Hydrogen in a lens-shaped cavity and an electric field

Hard paraboloids keep an electron to r + z < 3 and r − z < 12, with H = −½∇² − 1/r + 0.05z, in atomic units. Enclose E, the lowest level with L_z = 1, in the 3D continuum.

Bounds are rounded outwards (lower ones down, upper ones up), as are the least and greatest ratios before they are added. Gaps come from the printed numbers.

The cavity runs from z = −6 to 1.5, so the free atom gives E ≥ −0.125 − 0.3.

With ξ = r + z, η = r − z and ψ = (x + iy) f(ξ)g(η), r(H − ε)ψ/ψ = α(ξ) + β(η) − 1, where
  αf = −ξf″ − 2f′ + (0.0125ξ² − ½εξ)f,
  βg = −ηg″ − 2g′ + (−0.0125η² − ½εη)g.
For positive f and g that vanish at the wall, min α + min β ≥ 1 proves E ≥ ε, and max α + max β ≤ 1 proves E ≤ ε, since (H − ε)ψ/ψ then has one sign (Barta). Put ξ = 3t in f and η = 12t in g, with derivatives in t from now on. When a quotient's numerator and denominator are expanded in t^j(1 − t)^(n − j), it is a weighted mean of the ratios of their coefficients.

At ε = 0.04:
  3αf = −t f″ − 2f′ − (0.18t − 0.3375t²)f, and a finite α needs f″(1) = −2f′(1),
  f = (1 − t)(20 − 17t + 6t² − t³) = 20 − 37t + 23t² − 7t³ + t⁴,
  α = (74 − 67.6t + 29.81t² − 6.8175t³ + 2.205t⁴ − 0.3375t⁵)/[3(20 − 17t + 6t² − t³)],
  with ratios 74/60 ≈ 1.2333, 302.4/249 ≈ 1.2145, 499.41/414 ≈ 1.2063, 417.0125/345 ≈ 1.2087, 177.6/144 ≈ 1.2333, 31.26/24 ≈ 1.3025.
  3βg = −0.25t g″ − 0.5g′ − (0.72t + 5.4t²)g, and a finite β needs g″(1) = −2g′(1),
  g = (1 − t)(3 + 6t + 6t² + t³ − 6t⁴ − 7t⁵ + 5t⁶) = 3 + 3t − 5t³ − 7t⁴ − t⁵ + 12t⁶ − 5t⁷,
  β = (−1.5 − 3.66t − 7.02t² + 11.78t³ + 22.88t⁴ − 71.08t⁵ + 37.44t⁶ + 34.2t⁷ − 27t⁸)/[3(3 + 6t + 6t² + t³ − 6t⁴ − 7t⁵ + 5t⁶)],
  with ratios −1.5/9 ≈ −0.1667, −15.66/90 ≈ −0.1740, −74.64/396 ≈ −0.1885, −191.2/993 ≈ −0.1925, −256.62/1527 ≈ −0.1681, −214.26/1431 ≈ −0.1497, −144.88/774 ≈ −0.1872, −33.48/216 ≈ −0.1550, −3.96/24 ≈ −0.1650.
Since 1.206 − 0.193 > 1, E ≥ 0.04.

At ε = 0.08:
  αf = −(1/3)t f″ − (2/3)f′ − (0.12t − 0.1125t²)f,
  f = (1 − t)(5 − 4t + t²) = 5 − 9t + 5t² − t³,
  α = (6 − 4.6t + 1.0425t² − 0.57t³ + 0.1125t⁴)/(5 − 4t + t²),
  with ratios 6/5 ≈ 1.200, 19.4/16 ≈ 1.213, 23.2425/19 ≈ 1.223, 11.715/10 ≈ 1.172, 1.985/2 ≈ 0.993.
  15βg = −1.25t g″ − 2.5g′ − (7.2t + 27t²)g,
  g = (1 − t)(1 + 3t + 4t² + t³ − 4t⁴ − 4t⁵ + 3t⁶) = 1 + 2t + t² − 3t³ − 5t⁴ + 7t⁶ − 3t⁷,
  β = (−5 − 19.7t − 16.1t² + 47.7t³ + 42.3t⁴ − 208.2t⁵ + 136.8t⁶ + 86.4t⁷ − 81t⁸)/[15(1 + 3t + 4t² + t³ − 4t⁴ − 4t⁵ + 3t⁶)],
  with ratios −5/15 ≈ −0.333, −59.7/165 ≈ −0.362, −294/795 ≈ −0.370, −742.6/2160 ≈ −0.344, −1000.2/3540 ≈ −0.283, −853.5/3465 ≈ −0.246, −552.2/1920 ≈ −0.288, −131.4/540 ≈ −0.243, −16.8/60 ≈ −0.280.
Since 1.23 − 0.24 < 1, E ≤ 0.08.

Polynomials fitted to flatten α and β do better, and are checked exactly. Numerical solutions guide the fits and each ε. The ranges are taken at ε ≈ E, and gaps are relative to the rise 0.179 above the free level. Degree 2 gave no enclosure.
degree | range of α | range of β | lower | upper | relative gap | seconds
3 | 0.065 | 0.88 | −0.17 | 0.15 | 1.8 | 0.2
4 | 0.0027 | 0.17 | 0.029 | 0.087 | 0.32 | 0.1
6 | 3.5e-5 | 0.021 | 0.0503 | 0.0564 | 0.034 | 0.1
8 | 9.3e-8 | 0.0012 | 0.05338 | 0.05375 | 0.0021 | 0.2
11 | 5.6e-12 | 5.6e-6 | 0.0535670 | 0.0535688 | 1.0e-5 | 0.2
15 | 1.2e-15 | 5.0e-10 | 0.05356789147 | 0.05356789163 | 8.9e-10 | 0.2
α and β approach the separation constants 1.213 and −0.213 (uncertified).

Varying the limit on r + z:
limit on r + z | lower | upper
2.1 | 0.20188 | 0.20189
2.7 | 0.09220 | 0.09221
3 | 0.05356 | 0.05357
4.2 | −0.04351 | −0.04350